Ground-state energy of soft matter on a line with the dome-shaped repulsion max(0, 1 − (r/2.3)²)³

Identical classical particles lie on a line at mean density 1, with the pair energy v(r) = max(0, 1 − (r/2.3)²)³. They may coincide. Bound e₀, the infimum of the energy per particle e over all periodic configurations, with any cell and any number of particles in it.

Bounds are rounded outwards (lower ones down, upper ones up) after allowing for numerical error, which can move even a round value. Unless stated otherwise, gaps come from the printed bounds, and shares of the gap are rounded so that they add up.

Poisson summation gives, for any smooth and rapidly falling radial h,
e = [ĥ(0) − h(0)]/2 + ½ Σ n (v − h)(r) + ½ Σ m ĥ(k),
where n is the mean number of partners at distance r, m ≥ 0 is the Bragg intensity at |k| > 0 (1 for each reciprocal vector of a lattice), and transforms use exp(−2πik·x). The first term is Cohn and Kumar's bound if h ≤ v and ĥ ≥ 0. Numerically v̂(0) = 2.10286, and v̂ dips to −0.045 at k = 0.57, so h = v isn't allowed. The evenly spaced crystal has its first Bragg shell at 1.000, and putting that at the dip would take (1.000/0.57) = 1.8 particles per site.

The best trial crystal from a wider scan, and four of its rivals, with each pair on a site costing v(0) = 1. Both v and e use the unrounded r, and e covers all shells, with the tail bounded.
crystal | per site | first three r (n) on other sites | v(r) | e, at most
evenly spaced | 2 | 2 (4), 4 (4), 6 (4) | 0.0145, 0, 0 | 0.5291
evenly spaced | 1 | 1 (2), 2 (2), 3 (2) | 0.533, 0.0145, 0 | 0.5479
evenly spaced | 3 | 3 (6), 6 (6), 9 (6) | 0, 0, 0 | 1.001
evenly spaced | 4 | 4 (8), 8 (8), 12 (8) | 0, 0, 0 | 1.501
evenly spaced | 5 | 5 (10), 10 (10), 15 (10) | 0, 0, 0 | 2.01
Thick alternating slabs of two crystals do better: evenly spaced with 2 per site (volume 0.97 per particle, e ≤ 0.5481) and evenly spaced with 1 per site (volume 1.24 per particle, e ≤ 0.3570). The lever rule gives them 8/9 and 1/9 of the particles, so e₀ ≤ 0.5269.

A certificate of degree 3. With x = 0.25πr² and y = πk²/0.25, the transform takes x, x², x³ times e⁻ˣ to 0.5 − y, 0.75 − 3y + y², 1.875 − 11.25y + 7.5y² − y³ times 0.25^(−1/2) e⁻ʸ. So
h = (0.999 + 0.138x + 0.0252x² − 0.0471x³) e⁻ˣ has
ĥ = 0.25^(−1/2) (0.9985875 + 0.316275y − 0.32805y² + 0.0471y³) e⁻ʸ.
Interval arithmetic proves h ≤ v and ĥ ≥ 0. It's nearly tight at r = 0 (v = 1.000, h = 0.9990), r = 1.78 (v = 0.06451, h = 0.06416) and k = 0.57 (ĥ = 0.00091). With ĥ(0) = 1.9972 it gives e₀ ≥ 0.499.

Higher degrees, verified in the same way, with the best of five widths. Gaps are relative to the correlation energy, 0.5245, by which the upper bound undercuts the 1.0514 of uncorrelated particles. The shells (uncertified) are the first with a weight over 0.001 in the relaxed optimum, the cheapest n, m ≥ 0 that obey Poisson's formula to that degree. No configuration need have them.
degree | x/πr² | r (n) | k (m) | lower bound | gap | seconds (for that width)
3 | 0.25 | 0 (0.77), 1.781 (3.63) | 0.571 (2.1) | 0.5010 | 4.9% | 0.04
7 | 0.25 | 0 (0.79), 1.794 (3.59), 3.588 (3.6) | 0.558 (2), 1.118 (2.09) | 0.5047 | 4.2% | 0.05
15 | 0.6 | 0 (0.79), 1.794 (3.59), 3.588 (3.59) | 0.557 (2), 1.115 (2) | 0.5047 | 4.2% | 0.1
Degrees 27 and 41 gave no better verified bound. So 0.5047 ≤ e₀ ≤ 0.5269.

The gap, from unrounded values, shell by shell in the best trial state (within a slab, m is multiplied by its density):
crystal, per site | shell | n or m | share of gap
evenly spaced, 2 | r = 0 | 1 | under 0.1%
evenly spaced, 2 | r = 1.94 | 4 | 13.7%
evenly spaced, 2 | k = 0.515 | 2.06 | 35.0%
evenly spaced, 2 | k = 1.031 | 2.06 | 0.2%
evenly spaced, 1 | r = 1.24 | 2 | 11.5%
evenly spaced, 1 | r = 2.48 | 2 | 6.8%
evenly spaced, 1 | k = 0.806 | 1.61 | 5.2%
evenly spaced, 1 | k = 1.613 | 1.61 | under 0.1%
The density difference between the slabs, which is intensity near k = 0, supplies 27.3%. Farther shells supply 0.3%.

The last h also proves e₀ ≥ 1.0047ρ − 0.5 at every density ρ. If no two particles are closer than r₀, h ≤ v is only needed beyond it, and degree 41 gives e ≥ 0.5098 for r₀ = 0.2, e ≥ 0.5154 for r₀ = 0.3 and e ≥ 0.5278 for r₀ = 0.5. So no configuration that keeps all particles 0.5 apart can reach e₀.

The relaxed optimum ignores that particles are indivisible. Its shells, unrounded, give the count X in a random interval of length 1.8 the variance 0.012, but an integer with that mean has at least 0.16. Averaging (X − 1)(X − 2) ≥ 0 gives Yamada's condition Σ n γ(r) ≥ 1.6, where γ is the overlap of two such windows, which ends at r = 1.8. So h + λγ ≤ v adds 0.8λ to the bound. With λ ≈ 0.064 and a new h of degree 15, 0.5068 ≤ e₀ ≤ 0.5269, which closes 9.5% of the gap. The first shells move to r (n) = 0 (0.78), 1.696 (1.95), 1.902 (1.67), 3.595 (3.74).